Is there a gap in a dipole-conserving chain of thin-torus type?

Each site of an infinite chain has the states |0⟩, |1⟩, |2⟩, and H = Σhᵢ, where hᵢ acts on 3 consecutive sites as P₁ + (1/4)P₂, with orthogonal projectors on
P₁: 3|020⟩ − |101⟩
P₂: the span of |011⟩, |012⟩, |021⟩, |022⟩, |110⟩, |111⟩, |112⟩, |120⟩, |121⟩, |122⟩, |210⟩, |211⟩, |212⟩, |220⟩, |221⟩, |222⟩
Bound Δ, the infimum of the positive spectrum over all finite defects and domain walls between zero-energy states.

All bounds are rounded outwards (lower ones down, upper ones up). The percentage width comes from the printed bounds, as does the percentage after “at least”, which is rounded down.

The moves conserve the count N(1) + 2N(2). Up to period 3, the repeating patterns on which no term acts are 0 and 001.

Upper bounds. H maps a finite defect in such patterns only to other shapes and positions of it, and any positive level among these is at least Δ. A search of thousands of defects for low levels gave these examples:
- …000 2 000… and …000 101 000… form a closed class, which stays in place. On it 10H = [[9,−3], [−3,1]]. Here there is 1 zero mode, and the next level is 1.
- …000 102 000… and …000 1101 000… form a closed class, which stays in place. On it 10H = [[9,−3], [−3,6]]. Here the lowest level is (15 − 3√5)/20 ≤ 0.4146.
- …000 2002 000…, …000 10102 000…, …000 20101 000… and …000 101101 000… form a closed class, which stays in place. On it 10H = [[18,−3,−3,0], [−3,10,0,−3], [−3,0,10,−3], [0,−3,−3,7]]. Here the lowest level is at most 0.3545, a root of 100x³ − 350x² + 340x − 81.

On 4 sites, h₁+h₂ splits the strings on which it acts into connected classes:
0011 (and 19 more with this spectrum): 1/4
0020 0101 (and 1 more with this spectrum): [[9,−3], [−3,1]]/10, eigenvalues 0, 1
0110 (and 35 more with this spectrum): 1/2
0201 1011 (and 3 more with this spectrum): [[18,−6], [−6,7]]/20, characteristic polynomial 40x² − 50x + 9, eigenvalues (25 − √265)/40, (25 + √265)/40

On 5 sites, h₁+h₂+h₃ has these classes:
00011 (and 27 more with this spectrum): 1/4
00020 00101 (and 4 more with this spectrum): [[9,−3], [−3,1]]/10, eigenvalues 0, 1
00110 (and 71 more with this spectrum): 1/2
00201 01011 (and 3 more with this spectrum): [[18,−6], [−6,7]]/20, characteristic polynomial 40x² − 50x + 9, eigenvalues (25 − √265)/40, (25 + √265)/40
01020 01101 (and 5 more with this spectrum): [[9,−3], [−3,6]]/10, characteristic polynomial 20x² − 30x + 9, eigenvalues (15 − 3√5)/20, (15 + 3√5)/20
01110 (and 71 more with this spectrum): 3/4
02001 10020 10101: [[9,0,−3], [0,9,−3], [−3,−3,2]]/10, eigenvalues 0, 9/10, 11/10
02011 10111 (and 7 more with this spectrum): [[23,−6], [−6,12]]/20, characteristic polynomial 20x² − 35x + 12, eigenvalues (35 − √265)/40, (35 + √265)/40
02020 02101 10120: [[18,−3,−3], [−3,6,0], [−3,0,6]]/10, characteristic polynomial (5x − 3)(10x² − 24x + 9), eigenvalues (12 − 3√6)/10, 3/5, (12 + 3√6)/10

A short certificate, checked exactly, is M = 0.5{h₁,h₂} + 0.5{h₂,h₃} + {h₁,h₃} + ΣᵢΣ_P aᵢ(P) g(P) Pᵢ ≥ 0, where h = Σg(P) P:
projector | g | a₁, a₂, a₃ | g − Σa
P₁ | 1 | 0.3, 0.15, 0.3 | 0.25
P₂ | 1/4 | 0.05, −0.1, 0.05 | 0.25
The anticommutators have total weight 1 at each distance up to 2, as in H², and farther terms commute and have products ≥ 0. So the translates of M add up to at most H² − 0.25H, and Δ ≥ 0.25. On each class of connected states on which a term acts, M is
00011 (and 27 more with this spectrum): 1/80
00020 00101 (and 3 more with this spectrum): [[27,−9], [−9,3]]/100, eigenvalues 0, 3/10
00110 (and 59 more with this spectrum): 1/20
00200 01010: [[27,−9], [−9,3]]/200, eigenvalues 0, 3/20
00201 01011 (and 3 more with this spectrum): [[54,−33], [−33,21]]/400, characteristic polynomial 32000x² − 6000x + 9, eigenvalues (75 − 33√5)/800, (75 + 33√5)/800
01020 01101 (and 1 more with this spectrum): [[108,−81], [−81,62]]/400, characteristic polynomial 32000x² − 13600x + 27, eigenvalues 0.00199, 0.423
01110 (and 71 more with this spectrum): 1/4
02001 10020 10101: [[27,9,−12], [9,27,−12], [−12,−12,8]]/100, eigenvalues 0, 9/50, 11/25
02011 10111 (and 7 more with this spectrum): [[293,−111], [−111,62]]/400, characteristic polynomial 32000x² − 28400x + 1169, eigenvalues 0.0433, 0.844
02020 02101 10120: [[864,−189,−189], [−189,62,36], [−189,36,62]]/400, characteristic polynomial (200x − 13)(16000x² − 38480x + 1323), eigenvalues 0.0349, 13/200, 2.37
10201 11011 (and 3 more with this spectrum): [[27,−24], [−24,43]]/200, characteristic polynomial 8000x² − 2800x + 117, eigenvalues (35 − 8√10)/200, (35 + 8√10)/200
11021 (and 11 more with this spectrum): 3/20

Lower bounds. Let εₘ be the least nonzero level of m consecutive terms with open ends. Terms more than 2 apart commute, so their products are ≥ 0, and ‖h‖ ≤ 1. Squaring the block and adding its translates, as Knabe did, then gives Δ ≥ (mεₘ − 2²)/(m − 2), which no length below makes positive. More flexibly, a semidefinite program makes Σᵢⱼhᵢhⱼ/(m − |i − j|) − γΣhᵢ/m + Y⊗1 − 1⊗Y ≥ 0 on the block, where Y acts on the excited states of m − 1 terms, within each class of strings that they connect. Over all translates Y cancels and only distant products are missing, so H² ≥ γH and Δ ≥ γ.
m | largest matrix | εₘ ≥ | in the class of | unknowns in Y | γ | seconds
3 | 3 | 0.2180 | 00201 | 70 | 0.325 | 0.4
4 | 4 | 0.2180 | 000201 | 240 | 0.3468 | 1
5 | 5 | 0.2180 | 0000201 | 797 | 0.3517 | 6

What mattered at m = 5. Each version of that inequality is limited by a worst block state (uncertified), whose products at distance 0, 1, … add up to about the best γ, in units of its energy. With Y = 0 it has 47, 3, ≈0, 3, 47% of its energy on successive terms (averaged over degenerate states), whereas Y forces equal shares.
version | % of its energy in the leading parts of h | products by distance | γ
Y = 0 | P₂: 94, P₁: 6 | 0.293, −0.092, ≈0, ≈0, ≈0 | 0.201
no products beyond distance 2 | P₂: 81, P₁: 19 | 0.392, 0.079, −0.124 | 0.3468
full | P₂: 82, P₁: 18 | 0.388, 0.083, −0.121, 0.001, ≈0 | 0.3517

So 0.3517 ≤ Δ ≤ 0.3545, a width of 0.79% of the upper bound. The level ε₅ ≤ 0.2181, with 48, 2, ≈0, 2, 48% of its energy on successive terms (averaged over its degenerate states), lies at least 37% below Δ: the ends put it inside the bulk gap.